What does it cost to align the spins of W³⁸⁺?

W³⁸⁺ (krypton-like tungsten) has 36 electrons and a fixed nucleus, with H = Σᵢ(−½∇ᵢ² − 74/rᵢ) + W (continuum, nonrelativistic, atomic units), where W sums 1/rᵢⱼ over 630 pairs. Bound the lowest energy E(S) at total spin S = 0, 3, 5, 8, 11, 13, 14, 17 and 18, and compare it with the ground state's, E₀.

Bounds, including those on the percentage cost of full polarization, are rounded outwards (lower ones down, upper ones up). Gaps and percentages come from the printed numbers.

The Hartree–Fock determinant [Ar] 3d¹⁰ 4s² 4p⁶ ¹S gives E₀ ≤ −14419. A multiplet of spin S or more has a component with 18 + S electrons up and 18 − S down, which fill levels separately. Without W, shell n holds n² of each at −2738/n²:

S | up, by shell | down, by shell | Σ 1/(2n²) | E(S) ≥
0 | 1 + 4 + 9 + 4 | 1 + 4 + 9 + 4 | 13/4 | −17797
3 | 1 + 4 + 9 + 7 | 1 + 4 + 9 + 1 | 13/4 | −17797
5 | 1 + 4 + 9 + 9 | 1 + 4 + 8 | 929/288 | −17664
8 | 1 + 4 + 9 + 12 | 1 + 4 + 5 | 227/72 | −17265
11 | 1 + 4 + 9 + 15 | 1 + 4 + 2 | 887/288 | −16866
13 | 1 + 4 + 9 + 16 + 1 | 1 + 4 | 151/50 | −16538
14 | 1 + 4 + 9 + 16 + 2 | 1 + 3 | 583/200 | −15963
17 | 1 + 4 + 9 + 16 + 5 | 1 | 13/5 | −14238
18 | 1 + 4 + 9 + 16 + 6 | 0 | 53/25 | −11610

This already excludes S ≥ 17 for the ground state. Smearing the 36 electrons to Gaussians of width s lowers their repulsion, and their difference from a screening charge (charges q shaped like exp(−r²/a²)) has a positive Coulomb energy. Dropping that square gives Onsager's inequality W ≥ Σᵢu(rᵢ) − D, with u(r) = maxₛ[Σq erf(r/√(a² + s²))/r − 1/(√(2π)s)] and D = ΣΣqq′/√(π(a² + a′²)). That leaves independent electrons, whose lowest levels we add up. In −½∇² − 74/r + u with no condition on the spin, (q, a) = (1.7, 0.02), (5.7, 0.055), (17.4, 0.15), (11.1, 0.36) gives D ≤ 3156.86 and, per electron, the lower bounds 1s² −2430.42, 2s² −457.22, 2p⁶ −442.53, 3s² −152.36, 3p⁶ −145.49, 3d¹⁰ −132.60, 4s² −71.38, 4p⁶ −68.34, so E₀ ≥ −11486.92 − 3156.86 ≥ −14644.

Refitting the screening for each S, and taking a determinant of that spin, brackets each excitation energy:

S | determinant | E(S) ≤ | E(S) ≥ | E(S) − E₀
0 | [Ar] 3d¹⁰ 4s² 4p⁶ | −14419 | −14644 | 0 to 225
3 | [Ar] 3d¹⁰ 4s² 4p³ 4d³ | −14404 | −14628 | 0 to 240
5 | [Ar] 3d⁹ 4s 4p³ 4d⁵ | −14330 | −14549 | 0 to 314
8 | [Ar] 3d⁶ 4s 4p³ 4d⁵ 4f³ | −14105 | −14312 | 107 to 539
11 | [Ne] 3s² 3p⁴ 3d⁵ 4s 4p³ 4d⁵ 4f⁶ | −13848 | −14043 | 376 to 796
13 | [Ne] 3s 3p³ 3d⁵ 4s 4p³ 4d⁵ 4f⁷ 5s | −13645 | −13828 | 591 to 999
14 | 1s² 2s² 2p⁵ 3s 3p³ 3d⁵ 4s 4p³ 4d⁵ 4f⁷ 5s 5p | −13229 | −13400 | 1019 to 1415
17 | 1s² 2s 2p³ 3s 3p³ 3d⁵ 4s 4p³ 4d⁵ 4f⁷ 5s 5p³ 5d | −11925 | −12059 | 2360 to 2719
18 | 1s 2s 2p³ 3s 3p³ 3d⁵ 4s 4p³ 4d⁵ 4f⁷ 5s 5p³ 5d² | −9473 | −9580 | 4839 to 5171

Here are the certificates for four of these rows. For S = 5, (q, a) = (1.7, 0.02), (6.1, 0.057), (15.9, 0.15), (12.2, 0.35) and D ≤ 3115.78 (the unrounded sum of self-energies near 57.6, 260, 672, 170 and cross terms near 194, 202, 66.8, 682, 237, 575). For S = 8, (q, a) = (1.7, 0.02), (6.2, 0.057), (13.4, 0.15), (14.7, 0.35) and D ≤ 2955.67 (the unrounded sum of self-energies near 57.6, 269, 478, 246 and cross terms near 197, 170, 80.4, 584, 290, 584). For S = 14, (q, a) = (1.9, 0.021), (6, 0.062), (10.4, 0.16), (17.5, 0.37) and D ≤ 2571.64 (the unrounded sum of self-energies near 68.6, 232, 270, 330 and cross terms near 197, 138, 101, 410, 316, 509). For S = 18, (q, a) = (1.9, 0.033), (6, 0.093), (16.1, 0.24), (11.9, 0.51) and D ≤ 2024.93 (the unrounded sum of self-energies near 43.6, 154, 431, 111 and cross terms near 130, 142, 49.9, 423, 155, 384). Lower bounds on the filled levels:

subshell | S = 5 | S = 8 | S = 14 | S = 18
1s | 1↑ 1↓ −2432.92 | 1↑ 1↓ −2441.61 | 1↑ 1↓ −2467.99 | 1↑ −2536.03
2s | 1↑ 1↓ −458.96 | 1↑ 1↓ −466.42 | 1↑ 1↓ −485.20 | 1↑ −517.94
2p | 3↑ 3↓ −444.35 | 3↑ 3↓ −452.17 | 3↑ 2↓ −472.53 | 3↑ −510.38
3s | 1↑ 1↓ −153.31 | 1↑ 1↓ −157.03 | 1↑ −166.34 | 1↑ −179.61
3p | 3↑ 3↓ −146.52 | 3↑ 3↓ −150.52 | 3↑ −160.54 | 3↑ −175.23
3d | 5↑ 4↓ −133.79 | 5↑ 1↓ −138.58 | 5↑ −150.14 | 5↑ −166.60
4s | 1↑ −71.62 | 1↑ −72.72 | 1↑ −76.26 | 1↑ −81.56
4p | 3↑ −68.60 | 3↑ −69.76 | 3↑ −73.49 | 3↑ −79.19
4d | 5↑ −63.16 | 5↑ −64.47 | 5↑ −68.54 | 5↑ −74.58
4f | empty | 3↑ −57.97 | 7↑ −62.28 | 7↑ −68.15
5s | empty | empty | 1↑ −43.30 | 1↑ −45.45
5p | empty | empty | 1↑ −41.92 | 3↑ −44.20
5d | empty | empty | empty | 2↑ −41.83

So E(5) ≥ −11432.93 − 3115.78 ≥ −14549, E(8) ≥ −11356.00 − 2955.67 ≥ −14312, E(14) ≥ −10828.30 − 2571.64 ≥ −13400 and E(18) ≥ −7554.20 − 2024.93 ≥ −9580. As −14312 > −14419, every ground state of W³⁸⁺ has S ≤ 7. S = 5 is not excluded: its determinant is 89 above the best one, but its gap is 219. Between neighbouring rows the bounds prove E(5) < E(8), E(8) < E(11), E(11) < E(13), E(13) < E(14), E(14) < E(17) and E(17) < E(18).

Each gap, split by evaluating the steps in the determinant, against its exchange energy X (uncertified):

S | gap | smearing loss | dropped square | the rest | X | gap/X
0 | 225 | 99 | 123 | 3 | 239 | 0.94
3 | 224 | 98 | 123 | 3 | 241 | 0.93
5 | 219 | 96 | 121 | 2 | 239 | 0.92
8 | 207 | 91 | 115 | 1 | 234 | 0.88
11 | 195 | 84 | 109 | 2 | 232 | 0.84
13 | 183 | 79 | 102 | 2 | 232 | 0.79
14 | 171 | 73 | 97 | 1 | 224 | 0.76
17 | 134 | 56 | 77 | 1 | 209 | 0.64
18 | 107 | 39 | 66 | 2 | 191 | 0.56

From S = 0 to 18 the antiparallel pairs, which no Fermi hole keeps apart, go from 324 to 0, and the smearing loss from 41% to 20% of X. Full polarization costs between 33.5% and 35.4% of the total binding energy.